Three electrons on a sphere

Three electrons move on a continuous sphere of radius R = 0.5 bohr. In units of R and ħ²/mR², and with angular momenta l, H = Σ½lᵢ² + ΣV over three pairs, with V = 0.5/r along the chord r. E is the lowest level of symmetry ²Pᵉ.

Bounds are rounded outwards (lower ones down, upper ones up). Gaps come from the printed numbers.

Shells l = 0, 1, 2, 3, … have energies 0, 1, 3, 6, … This symmetry first occurs in the configuration sp², and has 1, 2, 1, 1, 4, 1, 3, … multiplets at kinetic energies 2, 5, 6, 9, 10, 12, 15, … So r ≤ 2 gives E ≥ 2 + 3 × 0.25 = 2.75.

In Legendre polynomials 1/r = ΣPₖ and r = 4/3 − (4/5)P₁ − (4/21)P₂ − … By exchange symmetry and angular momentum J, that state and the first of some other symmetries have these numbers of pairs.
pair | J | ⟨1/r⟩ = ⟨P₀⟩ + ⟨P₁⟩ + … | ⟨r⟩ | ²Pᵉ | ⁴Pᵉ | ²Sᵉ | ²Dᵉ
sp, antisymmetric | 1 | 1 − 1/3 = 2/3 | 8/5 | 1/2 | 2 | 3/2 | 3/2
sp, symmetric | 1 | 1 + 1/3 = 4/3 | 16/15 | 3/2 | 0 | 1/2 | 1/2
p², antisymmetric | 1 | 1 + 0 − 1/5 = 4/5 | 48/35 | 1 | 1 | 0 | 0
p², symmetric | 0 | 1 + 0 + 2/5 = 7/5 | 44/35 | 0 | 0 | 1 | 0
p², symmetric | 2 | 1 + 0 + 1/25 = 26/25 | 232/175 | 0 | 0 | 0 | 1
For ²Pᵉ, first order is 2 + 0.5 × (0.33333 + 2.00000 + 0.80000), so E ≤ 3.567. Bazley's V ≥ Π(ΠV⁻¹Π)⁻¹Π, with Π projecting on this configuration, puts 1/⟨r⟩ for ⟨1/r⟩, giving 2 + 0.5 × (0.31250 + 1.40625 + 0.72917) ≈ 3.224. The untouched levels start at 5, so E ≥ 3.223.

Projecting V + c on all products under a kinetic cut leaves the others above cut − 3c. For example 1/(V + 13.8) ≈ 0.0700 − 0.00219P₁ − 0.00201P₂ − 0.00186P₃ − … Against Rayleigh–Ritz there, relative to the Coulomb shift 1.48:
cut | multiplets | c | lower | upper | gap | time
10 | 5 | 2.1 | 3.423 | 3.503 | 5.4% | 50 ms
17 | 15 | 4.5 | 3.447 | 3.490 | 2.9% | 0.18 s
30 | 34 | 8.8 | 3.461 | 3.484 | 1.6% | 0.57 s
45 | 72 | 13.8 | 3.466 | 3.483 | 1.1% | 7.5 s (with set-up for all rows)
At the last cut c = 0 would give 3.438. Altogether 3.466 ≤ E ≤ 3.483. In the trial state's main configurations, the projected (and trial) state has weight 0.982 (0.980) in sp², 0.016 (0.017) in p²d and 0.001 (0.001) in pdf, and its pairs average P₁ ≈ 0.046 (0.044), P₂ ≈ −0.090 (−0.092) and P₃ ≈ −0.006 (−0.007).

The same method encloses those other symmetries' lowest levels.
symmetry | first in | first order | lowest level | against E
⁴Pᵉ | sp² | 2 + 0.5 × (1.33333 + 0.80000) ≈ 3.067 | [3.05856, 3.05872] | 0.40728 to 0.42444 below
²Sᵉ | sp² | 2 + 0.5 × (1.00000 + 0.66667 + 1.40000) ≈ 3.533 | [3.437, 3.467] | order undecided
²Dᵉ | sp² | 2 + 0.5 × (1.00000 + 0.66667 + 1.04000) ≈ 3.353 | [3.264, 3.277] | 0.189 to 0.219 below